Jaynes–Cummings–Hubbard model on the hyperkagome lattice at filling 1

Each site of the infinite hyperkagome lattice (corner-sharing triangles in three dimensions) holds any number of photons a, and one two-level atom with lowering operator σ, so that n = a†a + σ†σ counts excitations. A site has 4 neighbours.
H = −Σ_⟨ij⟩ K_ij + Σ u_i, with K_ij = a_i†a_j + h.c. and u = −10σ†σ − 20(a†σ + σ†a).
Bound e, the lowest energy per site at mean density ⟨n⟩ = 1.

Bounds and percentage ranges are rounded outwards (lower ends down, upper ends up), and the tail's coefficients down. Gaps and other percentages come from the printed numbers.

Anderson's bound writes H as a sum of overlapping cluster Hamiltonians h, each at least its lowest level. A chemical potential handles the density: replacing u by v = u + 13.3n shifts e by 13.3. Each h conserves N = Σ n, so small N can be diagonalized (levels at or near the minimum are rounded down, to certified floors). For the tail of large N, h is bounded by a sum of one-site floors, since ±K_ij ≤ n_i + n_j, and a tangent to the lower polariton, −5 − √(25 + 400n), gives u ≥ −5041/244 − (400/61)n.
A bond has h = −K₁₂ + ¼(v₁ + v₂). On |σ, σ⟩, |a, σ⟩, |a, a⟩, |aσ, 0⟩, |a², 0⟩ (symmetrized) it is [1.65, −5√2, 0, 0, 0; −5√2, 4.15, −5√2, −1, 0; 0, −5√2, 6.65, 0, −2; 0, −1, 0, 4.15, −5√2; 0, 0, −2, −5√2, 6.65]. For N = 0…5 the lowest levels are 0, −3.481, −6.3873, −6.379, −5.998, −5.377. For whole n the floor is 0.68565n − 5.165 ≥ 0.68n − 5.165 on each end, so h ≥ 0.68N − 10.33, which is at least −6.25 from N = 6 on. So e ≥ −13.3 + 2 × (−6.3873) ≥ −26.075.

For the star of bonds around a site, let h be 0.79u + 14.51n at the centre, plus the mean of 0.21u + 5.23n − 2K over its 4 neighbours. For N = 0…7 the lowest levels are 0, −5.781, −5.909, −6, −6.0481, −6.044, −5.463, −4.832, and none is below −4.161 from there to N = 31. For whole n the floor is 7.3296n − 16.322 ≥ 0.46n − 16.322 on the centre and 0.46323n − 1.0847 ≥ 0.46n − 1.0847 on each of 4 tips, so h ≥ 0.46N − 20.6608, which is at least −5.9408 from N = 32 on. The stars add up to H with u replaced by u + 19.74n, so e ≥ −19.74 − 6.0481 ≥ −25.789.

Trial states bound e from above. The best Gutzwiller product of one-site states that was found has n = 1. On-site energy −25.6155 and hopping 0 give e ≤ −25.615. Products of clusters of 2 sites, holding 1/4 of the bonds, give −25.644. Those of 3 sites, holding 1/2 of the bonds, give −25.680. A pair gas starts from n = 1 everywhere, each site in its lowest state, with energy −25.616. Exciting a bond to the normalized first-order correction to its two sites costs Δ = 17.57, with matrix element τ = 1.016. Let ψ be the square root of a distribution that excites disjoint bonds with weight y² each, y = 0.057. As ψ ≥ 0 and no off-diagonal element of H is positive, other hops can be dropped, and a bond that is excited with probability w adds at most w(Δ − 2τ/y). The monomer–dimer recursion gives w ≥ 0.003177. With 2 bonds per site that adds at most −0.114, so e ≤ −25.730.

In the table, a cluster's bonds first have equal weights within a class, each with its share of its ends. Then each u, n and bond gets its own weight. The chemical potential is optimized for every entry. Sectors up to the listed N are certified one by one, on symmetric states, which hold the lowest level by Perron–Frobenius. A star's rim is the bonds among its tips. An asterisk means that the tail's floor is reached, so a higher N could do better. Gaps from the reweighted bounds to −25.730 are relative to T = 0.227, the size of the retained hopping energy in the pair gas.
clusters | sites | N ≤ | states in the largest sector | e ≥ (equal) | e ≥ (reweighted) | gap | seconds
bonds | 2 | 18 | 37 | −26.075 | −26.075 | 152% | 0.08
pairs of adjacent bonds | 3 | 15 | 466 | −25.940 | −25.906 | 78% | 1
triangles | 3 | 10 | 77 | −25.902 | −25.902 | 76% | 0.1
stars | 5 | 32 | 70091 | −25.821 | −25.785 | 24% | 52
stars with their rims | 5 | 23 | 51368 | −25.833 | −25.785* | 24% | 27

Once averaged over the lattice's symmetries, a state has the same ⟨n⟩, ⟨u⟩ and ⟨K⟩ throughout each class, and reweighting exploits that. The optimum of the equally weighted stars has these uncertified averages:
part | averages | its best share of the class's u or K
α: 1 site of degree 4 | ⟨n⟩ = 1.00, ⟨u⟩ = −25.26 | 0.79
β: 4 sites of degree 1 | ⟨n⟩ = 1.00, ⟨u⟩ = −25.49 | 0.21
4 bonds α–β | ⟨K⟩ = 0.22 | 1.00
After reweighting, ⟨u⟩ = −25.38 on sites and ⟨K⟩ = 0.20 on bonds. Leaving the weights of n or of u unoptimized gives −25.807 or −25.821. With all weights free, also making equivalent sites agree on every P(n) up to n = 4 gives −25.783. At the reweighted optimum (−25.785) the 5-site cluster has N = 5. Thus −25.783 ≤ e ≤ −25.730, and the Gutzwiller bound is too high by 50% to 75% of T.

With the hopping scaled by s, using reweighted triangles:
s | e ≥ | Gutzwiller e ≤
1/4 | −25.631 | −25.615
1/2 | −25.681 | −25.615
3/4 | −25.770 | −25.615
5/4 | −26.083 | −25.615
3/2 | −26.315 | −25.638
2 | −26.935 | −26.097
As e is concave in s, the true hopping energy at s = 1 is at least (−26.315 + 25.73)/0.5 = −1.17 and at most (−25.73 + 25.631)/0.75 = −0.132.